Free energy of the Ising model with four-spin terms on the trellis lattice

The infinite trellis lattice has sites A and B in each cell (x,y). The bonds are A–A(1,0), A–B, A–B(−1,0), A–B(0,−1), B–B(1,0) and their translates, where a bare letter means cell 0. Each site has a spin + or −, and δᵢⱼ is 1 for equal spins and 0 otherwise. Likewise tᵢⱼₖₗ = 1 marks four spins whose product is +. The Boltzmann weight has a factor (1/2)^δᵢⱼ for each bond and (1/2)^(tᵢⱼₖₗ) for each set of four sites that form a ring of bonds. Z sums these weights on a box of N sites with free boundaries. Bound p = lim (ln Z)/N, which is −βf per site.

Bounds are rounded outwards (lower ones down, upper ones up). Gaps and percentages come from the printed numbers.

Take the uniform product state. By Gibbs–Bogoliubov, p is at least any state's entropy plus its mean log weight, here ln 2 + (5/4) ln(1/2) + (3/4) ln(1/2), so p ≥ −0.6932.

Order the sites by y, then x, then letter, and write the weight as a product of one factor W per site, which depends on that site and on a few earlier ones, its shield. Summing over the last site turns its W into a number R(shield), and so on backwards, so each site multiplies Z by between min R and max R. Moving a positive factor from some sites in one W to their translates in another leaves p unchanged, and can make R more even. Each site is numbered 0, and its shield 1, 2, … is the first k of its list, but always includes those before the semicolon, with which it interacts.
A: B(−1,0), A(−1,0), B(−2,0), B(0,−1), B(−1,−1); B(1,−1), B(2,−1), B(3,−1), B(4,−1), B(5,−1), B(−3,0), B(6,−1)
B: A, B(−1,0), A(−1,0); B(1,−1), B(2,−1), B(3,−1), B(−2,0), B(4,−1), B(−3,0), B(5,−1), B(−4,0), B(6,−1)
Shield states are listed up to reversing all spins.

With nothing moved, only the sites that interact with site 0 matter.
A: W = (1/2)^(t₀₁₂₃ + t₀₂₄₅ + δ₀₁ + δ₀₂ + δ₀₄), so R(+++++) = 1/32 + 1 = 33/32, R(++++−) = R(+++−−) = R(++−++) = R(+−+−−) = R(+−−+−) = 1/16 + 1/2 = 9/16, and otherwise R = 3/8.
B: W = (1/2)^(t₀₁₂₃ + δ₀₁ + δ₀₂), so R(+++) = 1/8 + 1 = 9/8, R(++−) = R(+−+) = R(+−−) = 1/4 + 1/2 = 3/4.
Hence 3/8 × 3/4 ≤ e^(2p) ≤ 33/32 × 9/8, and −0.635 ≤ p ≤ 0.075.

At k = 3, move factors from 2,3 of A to 0,1 of A; 2,5 of A to 0,4 of A; 1,2 of B to 0,1 of A; 1,3 of B to 0,2 of A; 2,3 of B to 0,1 of B and 3,5 of A to 1,4 of A.
A: W = (1/2)^(t₀₁₂₃ + t₀₂₄₅ + δ₀₁ + δ₀₂ + δ₀₄) · (5/4)^(δ₀₁ + δ₀₂ − δ₂₃) · (4/3)^(δ₀₄ − δ₂₅) · (7/6)^δ₀₁ · (8/9)^(δ₁₄ − δ₃₅), so R(+++++) = 0.0456 + 0.6000 = 0.6456, R(++++−) = 0.4636, R(+++−+) = 0.3788, R(+++−−) = 0.6245, R(++−++) = 0.4346, R(++−+−) = 0.5538, R(++−−+) = 0.4668, R(++−−−) = 0.6313, R(+−+++) = 0.6424, R(+−++−) = 0.16204 + 0.20833 ≈ 0.3704, R(+−+−+) = 0.6445, R(+−+−−) = 0.6250, R(+−−++) = 0.3951, R(+−−+−) = 0.4479, R(+−−−+) = 0.4792, R(+−−−−) = 0.3867.
B: W = (1/2)^(t₀₁₂₃ + δ₀₁ + δ₀₂) · (6/7)^(−δ₀₁ + δ₁₂ + δ₂₃) · (4/5)^δ₁₃, so R(+++) = 3/35 + 144/245 = 33/49, R(++−) = R(+−−) = 1/4 + 3/7 = 19/28, R(+−+) = 7/15 + 1/5 = 2/3.
Hence, rounding outwards, 0.3703 × 2/3 ≤ e^(2p) ≤ 0.6456 × 19/28, and −0.700 ≤ p ≤ −0.412.

Next, arbitrary moved factors are optimized for each side separately, the lower one by a local search. The upper bound is then the Markov entropy decomposition, which replaces the entropy per site by that of a site given its shield. Gaps are relative to Δ = p + 0.6931, the gain over uniformly random states, which is 0.156 at the midpoint of the best bounds.
k | shield states | p ≥ | p ≤ | gap/Δ | time
3 | 20 | −0.603 | −0.487 | 74% | 0.1 s
4 | 24 | −0.596 | −0.488 | 69% | 0.08 s
5 | 32 | −0.593 | −0.488 | 67% | 0.08 s
6 | 64 | −0.577 | −0.502 | 48% | 0.1 s
8 | 256 | −0.568 | −0.506 | 40% | 0.2 s
10 | 1,024 | −0.566 | −0.508 | 37% | 2 s
12 | 4,096 | −0.566 | −0.508 | 37% | 31 s

Adding B(1,−1) for A and B(3,−1) for B at k = 6 divides the gap by 1.4, while adding B(2,−1) for B at k = 5 removes 2.8% of it. At k = 8, the upper bound is 0.075 with nothing moved, no better with one-site factors, −0.493 with pairs, no better with triples and −0.506 with four-site factors, as with all factors.

The local distribution that attains the k = 12 upper bound has, uncertified, ⟨δᵢⱼ⟩ = 0.443 and ⟨tᵢⱼₖₗ⟩ = 0.304, against 0.500 and 0.500 in the product state. With the weight (1/2)^(tᵢⱼₖₗ) changed to w^(tᵢⱼₖₗ), the bounds on p are these.
w | product state ≥ | k = 8 ≥ | k = 8 ≤
1/5 | −0.867 | −0.854 | −0.770
1/3 | −0.863 | −0.776 | −0.654
2/5 | −0.853 | −0.698 | −0.595
1/2 | −0.694 | −0.568 | −0.506
3/5 | −0.557 | −0.447 | −0.415
2/3 | −0.478 | −0.374 | −0.352
4/5 | −0.341 | −0.239 | −0.225